Nine protons in the 0h11/2 shell with a delta force: bounds on the lowest I = 11/2 level

Nine protons occupy one j = 11/2 orbit, a finite basis of 12 states, as in the simplest model of ¹⁵⁵Ta on a ¹⁴⁶Gd core. In MeV,
H = −2 n₀ − 0.49 n₂ − 0.26 n₄ − 0.16 n₆ − 0.11 n₈ − 0.06 n₁₀,
where n_J counts the pairs of angular momentum J = 0, 2, …, 10. The pair energies are those of an attractive contact force, scaled and rounded. Bound E, the lowest of the two levels with total spin I = 11/2.

After allowing for any numerical error, bounds are rounded outwards (lower ones down, upper ones up), and the certificate's collected terms down. Gaps and percentages come from the printed numbers.

⟨H⟩ depends only on the mean n_J ≥ 0, so minimizing it under any conditions that every state obeys bounds E from below. There are 9·8/2 = 36 pairs, so E ≥ 36·(−2) = −72. Written as a sum over pairs, I² fixes X = 6 n₂ + 20 n₄ + 42 n₆ + 72 n₈ + 110 n₁₀ at I(I + 1) + 9·7·j(j + 1) = 143/4 + 9009/4 = 2288. These sum rules give −31.648, at n₀ = 76/5 and n₁₀ = 104/5.

The square of the rank-k multipole operator (k = 2, …, 11) can't be negative. Recoupled into pairs, it is G_k = 9 + 2 Σ R_k(J) n_J ≥ 0, with R_k(J) = −12{11/2 11/2 J; 11/2 11/2 k} (a 6j symbol). The three holes form pairs too. In a channel of w = 2J + 1 states, reordering the operators counts h_J = n_J + w(1 − 2·9/12) ≥ 0 of them, so n₀ ≥ 1/2, n₂ ≥ 5/2, n₄ ≥ 9/2, n₆ ≥ 13/2, n₈ ≥ 17/2 and n₁₀ ≥ 21/2. With v particles unpaired (the seniority), the quasi-spin Casimir gives n₀ = (9 − v)(5 − v)/24. The levels divide into 1 with v = 1 and 1 with v = 3, so n₀ ≤ 4/3.

Of these 17 inequalities the minimum violates ten. Each step imposes the violated one that raises the bound most. Only the closest runners-up are named, and bounds come from the unrounded minima.
1. Imposing n₀ ≤ 4/3 gives E ≥ −11.054, at n₀ = 4/3, n₂ = 44/3 and n₁₀ = 20. In its place, G₁₁ (which was −21) would give −12.366, G₃ (which was −39) would give −14.209 and G₅ (which was −35) would give −16.697.
2. G₁₁ = 9 − (58786 n₀ + 35530 n₂ + 10659 n₄ + 1463 n₆ + 77 n₈ + n₁₀)/29393 is −11.4 there. Imposing G₁₁ ≥ 0 gives E ≥ −8.274, at n₀ = 4/3, n₂ ≈ 5.18, n₈ ≈ 25.96 and n₁₀ ≈ 3.53. In its place, G₃ (which was −26) would give −8.537, n₆ ≥ 13/2 would give −9.876 and G₅ (which was −6.8) would give −10.091.
3. Imposing n₄ ≥ 9/2 gives E ≥ −8.249, at n₀ = 4/3, n₂ ≈ 3.848, n₄ = 9/2, n₈ ≈ 18.951 and n₁₀ ≈ 7.368. In its place, G₈ (which was −6.3) would give −8.260.
4. G₃ = 9 − (6006 n₀ + 3198 n₂ − 1058 n₄ − 2730 n₆ + 294 n₈ + 2574 n₁₀)/3003 is −4.35 there. Imposing G₃ ≥ 0 gives E ≥ −8.245, at n₀ = 4/3, n₂ ≈ 3.52, n₄ = 9/2, n₆ ≈ 8.82, n₈ ≈ 4.08 and n₁₀ ≈ 13.75. In its place, n₆ ≥ 13/2 would give −8.246.
5. Imposing n₈ ≥ 17/2 gives E ≥ −8.123, at n₀ = 4/3, n₂ ≈ 3.17, n₄ = 9/2, n₆ ≈ 6.88, n₈ = 17/2 and n₁₀ ≈ 11.62. In its place, G₅ (which was −3.9) would give −8.133.
Now all 17 hold, and G₁₁ is no longer tight. For a certificate, subtract the conditions with rounded multipliers, collect terms, and give all 36 pairs the lowest coefficient:
H ≥ H − 1.3973 (4/3 − n₀) − 0.039802 h₄ − 0.095239 G₃ − 0.027575 h₈ − 0.0039443 (X − 2288)
≥ 6.71783 − 0.41223 n₀ − 0.41225 n₂ − 0.41225 n₄ − 0.41225 n₆ − 0.41225 n₈ − 0.41224 n₁₀
≥ 6.71783 − 36·0.41225 ≥ −8.124. The unrounded certificate, which isn't printed, proves the stronger −8.123.
Leaving out one group at a time, the linear program falls to −8.712 without seniority, to −8.191 without the odd-rank G_k and to −8.145 without the hole pairs, and can spare the even-rank G_k.

Trial states in this sector bound E from above. The one of seniority 1, with n_J ≈ 1.33, 2.67, 4.80, 6.93, 9.07, 11.20, gives E ≤ −7.999. One of greatest G₂, with n_J ≈ 1.17, 2.53, 5.51, 6.76, 8.54, 11.49, gives E ≤ −7.722. The best I = 11/2 vector in 10 determinants (9 ms), with n_J ≈ 1.33, 2.67, 4.80, 6.93, 9.07, 11.20, gives E ≤ −8.000. The best vector's excess of 0.124 MeV over −8.124 comes from the certificate's terms (multiplier times value in the unrounded state), led by 0.095239·1.00 for G₃ (77%), 0.027575·0.570 for h₈ (13%) and 0.039802·0.297 for h₄ (10%).

For O of the form a†a†a† (T1) or a†a†a (T2), the three-body terms of O†O + OO† ≥ 0 cancel, which leaves 28 matrix conditions on the n_J, of size ≤ 6. Step 5 violates eight, above all T2 at rank 5/2. That one implies −145 n₀ − 62 n₂ + 141 n₄ + 12 n₆ + 72 n₈ − 85 n₁₀ ≥ 0, where step 5 has −49, and this cut alone gives −8.111. With all 28, a minimum (uncertified) has n_J ≈ 1.33, 2.99, 4.67, 6.72, 8.88, 11.41.
conditions | E ≥ | gap | time
sum rules | −31.648 | 1625% | <1 ms
linear program | −8.123 | 8.5% | 2 ms
+ T1 | −8.123 | 8.5% | 20 ms
+ T2 | −8.082 | 5.6% | 50 ms
Gaps to the upper bound are shares of the 1.455 MeV of binding below −6.545, the mean energy of all states. So −8.082 ≤ E ≤ −8.000 MeV, with the lower bound from the T2 row, whose own certificate isn't printed.

Nearby spins have these numbers of levels, two lower bounds and upper bound.
I | levels | linear program | + T1, T2 | E ≤
3/2 | 1 | −7.09 | −6.99 | −6.54
5/2 | 1 | −7.07 | −6.98 | −6.60
7/2 | 1 | −7.04 | −6.96 | −6.74
9/2 | 2 | −7.00 | −6.93 | −6.89
11/2 | 2 | −8.13 | −8.09 | −8.00
13/2 | 1 | −6.90 | −6.84 | −6.66
15/2 | 2 | −6.84 | −6.78 | −6.67
17/2 | 1 | −6.77 | −6.71 | −6.42
The ground state lies at or below −8.00. Run on all 12 possible spins, listed or not, the linear program proves that it has I = 11/2, the least bound among the rest being −7.09 at I = 3/2.